Ranking eight arrangements of LiH₂³⁺ at R = 1.25 bohr

Two electrons move in the continuum around fixed charges Z = 3, 1 and 1. In atomic units Ĥ is the sum of h = −∇²/2 − ΣZ/r for each electron and the Coulomb energies among the electrons and among the centres. With R = 1.25, the shapes are:
(a) Li and H(2) are each a distance R from H(1), at an angle of 75° (Cs)
(b) H(1) and H(2) are each a distance R from Li, at an angle of 90° (C2v, in the yz plane)
(c) Li and H(2) are each a distance R from H(1), at an angle of 90° (Cs)
(d) H(1) and H(2) are each a distance R from Li, at an angle of 120° (C2v, in the yz plane)
(e) Li and H(2) are each a distance R from H(1), at an angle of 120° (Cs)
(f) H(1) and H(2) are each a distance R from Li, at an angle of 150° (C2v, in the yz plane)
(g) Li and H(2) are each a distance R from H(1), at an angle of 150° (Cs)
(h) H(1) is a distance R from H(2) and Li is 3R/2 from it, at an angle of 60° (Cs)
How are their lowest singlets and triplets ordered?

Bounds are rounded outwards (lower ones down, upper ones up). Widths come from the printed bounds.

Each shape's own Coulomb energy, and certified bounds on its lowest one-electron levels, are:

shape | centres' energy | lower bounds on the levels of h
(a) | 1/1.25 + 3/1.25 + 3/1.522 ≈ 5.171 | 1a′ −5.993, 2a′ −3.186, 3a′ −2.530
(b) | 2·3/1.25 + 1/1.768 ≈ 5.366 | 1a₁ −6.123, 2a₁ −2.937, 1b₂ −2.779
(c) | 1/1.25 + 3/1.25 + 3/1.768 ≈ 4.897 | 1a′ −5.894, 2a′ −3.145, 3a′ −2.424
(d) | 2·3/1.25 + 1/2.165 ≈ 5.262 | 1a₁ −6.113, 1b₂ −2.860, 2a₁ −2.726
(e) | 1/1.25 + 3/1.25 + 3/2.165 ≈ 4.586 | 1a′ −5.792, 2a′ −3.077, 3a′ −2.266
(f) | 2·3/1.25 + 1/2.415 ≈ 5.214 | 1a₁ −6.108, 1b₂ −2.901, 2a₁ −2.558
(g) | 1/1.25 + 3/1.25 + 3/2.415 ≈ 4.442 | 1a′ −5.740, 2a′ −3.032, 3a′ −2.170
(h) | 1/1.25 + 3/1.654 + 3/1.875 ≈ 4.214 | 1a′ −5.653, 2a′ −3.025, 3a′ −2.278

The electrons' repulsion is positive, so filling those levels gives a lower bound, called bare. Bazley's bound restores part of the repulsion, by the Cauchy–Schwarz inequality 1/r₁₂ ≥ (Q r₁₂ Q)⁻¹ on a set Q of orbital pairs. Correlated Gaussians give the upper bound. If that lies below Bazley's bound ρ on the next level of the same symmetry (or a later one, if several are treated together), their residual, weighted by the inverse kinetic energy, gives a third lower bound (Temple and Lehmann). The lowest singlet has no node and so is totally symmetric, while for other spins the lower bounds are taken over every symmetry and Gaussians are tried in the likeliest. The leading configurations' weights are uncertified. Energies below include the centres' own, unrounded. Each enclosure's width is divided by the difference between the table's highest and lowest upper bounds, and braces group overlapping enclosures.

singlet | lowest found | bare | Bazley | best enclosure | width
(a) | ¹A′ (1a′)² 96% | −6.815 | −5.249 | [−5.1121587, −5.1121386] | 0.0072%
(b) | ¹A₁ (1a₁)² 96% | −6.881 | −5.277 | [−5.1712190, −5.1711885] | 0.011%
(c) | ¹A′ (1a′)² 96% | −6.891 | −5.314 | [−5.1948467, −5.1948270] | 0.0071%
(d) | ¹A₁ (1a₁)² 96% | −6.965 | −5.360 | [−5.2474881, −5.2474643] | 0.0086%
(e) | ¹A′ (1a′)² 96% | −6.999 | −5.429 | [−5.2895494, −5.2895307] | 0.0067%
(f) | ¹A₁ (1a₁)² 97% | −7.002 | −5.398 | [−5.2798565, −5.2798413] | 0.0055%
(g) | ¹A′ (1a′)² 96% | −7.038 | −5.473 | [−5.3336001, −5.3335878] | 0.0044%
(h) | ¹A′ (1a′)² 96% | −7.092 | −5.546 | [−5.3894952, −5.3894788] | 0.0059%

So (h) < (g) < (e) < (f) < (d) < (c) < (b) < (a), with (h) the lowest of these by at least 0.0558787. Of 28 comparisons with the upper bounds, the bare bounds settle 0, Bazley's 11 and the best 28. Without the centres' energy the order is (b) < (d) < (f) < (a) < (c) < (e) < (g) < (h).

triplet | lowest found | bare | Bazley | best enclosure | width
(a) | ³A′ 1a′ 2a′ 98% | −4.008 | −3.292 | [−3.274900, −3.274629] | 0.031%
(b) | ³A₁ 1a₁ 2a₁ 98% | −3.695 | −2.957 | [−2.9469368, −2.9468446] | 0.010%
(c) | ³A′ 1a′ 2a′ 98% | −4.142 | −3.450 | [−3.439825, −3.439549] | 0.031%
(d) | ³B₂ 1a₁ 1b₂ 98% | −3.712 | −2.961 | [−2.9486426, −2.9486033] | 0.0044%
(e) | ³A′ 1a′ 2a′ 97% | −4.284 | −3.623 | [−3.604429, −3.604271] | 0.018%
(f) | ³B₂ 1a₁ 1b₂ 98% | −3.795 | −3.040 | [−3.0287800, −3.0287523] | 0.0031%
(g) | ³A′ 1a′ 2a′ 97% | −4.330 | −3.684 | [−3.670379, −3.670245] | 0.015%
(h) | ³A′ 1a′ 2a′ 98% | −4.464 | −3.853 | [−3.834554, −3.834385] | 0.019%

So (h) < (g) < (e) < (c) < (a) < (f) < (d) < (b), with (h) the lowest of these by at least 0.164006. Of 28 comparisons with the upper bounds, the bare bounds settle 3, Bazley's 27 and the best 28. Without the centres' energy the order is (a) < (c) < (b) < (f) < (d) < (e) < (g) < (h).